Effective mass along ∇y from the ground state's density, in a rectangular lattice with plane group p2mm

In the infinite continuum, H = −∇² + (∇²√ρ)/√ρ has ground state √ρ, where

ρ = 1 + 0.3 C₁ + 0.3 C₂
C₁ = cos x
C₂ = cos x cos y

The coordinates are the phases of the reciprocal basis vectors, in which ∇² = ∂x² + 0.75∂y². For small k along ∇y the lowest band is φ|k|². Bound φ = m/m*, which is also a mean-field condensate's superfluid fraction at this density.

Bounds are rounded outwards (lower ones down, upper ones up). Percentages come from the printed numbers.

For periodic u, the state √ρ exp(iκ(y + u)) has energy κ²J, where J = ⟨ρ|∇(y + u)|²⟩ is a mean over the cell. The best u is exact to order κ², so φ = min J/0.75. Term by term, 0.4 ≤ ρ ≤ 1.6, so φ ≥ 0.4. By Cauchy–Schwarz, any conserved current also gives a lower bound. A uniform one gives φ ≥ 1/⟨1/ρ⟩ ≥ 0.92, and straight streamlines (Leggett) the mean of each line's harmonic mean, φ ≥ 0.97. At fixed y, ρ averages to 1, so no u(y) improves on φ ≤ 1.

Any u has a residual r = ∇·ρ∇(y + u), and correcting it would lower J by exactly ⟨r (−∇·ρ∇)⁻¹ r⟩. Replacing ρ there by its extremes puts the minimum between J − R/0.4 and J − R/1.6, where R = ⟨r (−∇²)⁻¹ r⟩. These five waves are needed, with −∇²f = tf:

wave | t | mean square
f₁ = cos x sin y | 1.75 | 1/4
f₂ = sin y | 0.75 | 1/2
f₃ = sin 2y | 3 | 1/2
f₄ = cos 2x sin y | 4.75 | 1/4
f₅ = cos 2x sin 2y | 7 | 1/4

∇y·∇C₁ = 0 and ∇y·∇C₂ = −0.75 f₁. So u = 0 has r = −0.225 f₁ and R = 0.225²×(1/4)/1.75 ≈ 0.007232, giving 0.975 ≤ φ ≤ 0.994. Next vary u in f₁.

−∇·(C₁∇f₁) = (3/8) f₂ + (11/8) f₄
−∇·(C₂∇f₁) = (3/8) f₃ + (7/8) f₅

With coefficient c₁, J = 0.75 + 0.1125 c₁ + 0.4375 c₁². Near its minimum, u = −0.13 f₁ has J ≈ 0.742769 and
r = 0.0025 f₁ + 0.014625 f₂ + 0.014625 f₃ + 0.053625 f₄ + 0.034125 f₅.
Then R ≈ 0.000372 (its largest parts being 41% from f₄, 38% from f₂ and 11% from f₅), so 0.98911 ≤ φ ≤ 0.99005. The best u has the symmetry of ∇y·∇ρ, and all such waves up to a cutoff give:

symmetrized waves in u | J/0.75 ≤ | φ ≥ | φ ≤ | width/(1 − φ) | time
2 with t ≤ 1.75 | 0.99017 | 0.98938 | 0.98998 | 5.9% | 0.8 ms
5 with t ≤ 4.75 | 0.98990 | 0.98970 | 0.98985 | 1.5% | 0.6 ms
12 with t ≤ 12 | 0.9898069 | 0.9898030 | 0.9898059 | 0.028% | 0.5 ms
28 with t ≤ 28 | 0.98980495 | 0.98980489 | 0.98980494 | 0.00049% | 0.7 ms

So 1.01030006 ≤ m*/m ≤ 1.01030013. Second order in ρ − 1 gives 1 − 0.007232/0.75, which is provably too high, by about 5.4% of 1 − φ. Along ∇x, φ lies in [0.9385, 0.9386], so that direction is heavier.

Changing the modulation gives:

ρ | second order | certified φ
1 + 0.15 C₁ + 0.15 C₂ | 0.9976 | [0.9975, 0.9976]
1 + 0.3 C₂ | 0.9904 | [0.9902, 0.9903]
1 + 0.3 C₁ | 1 | 1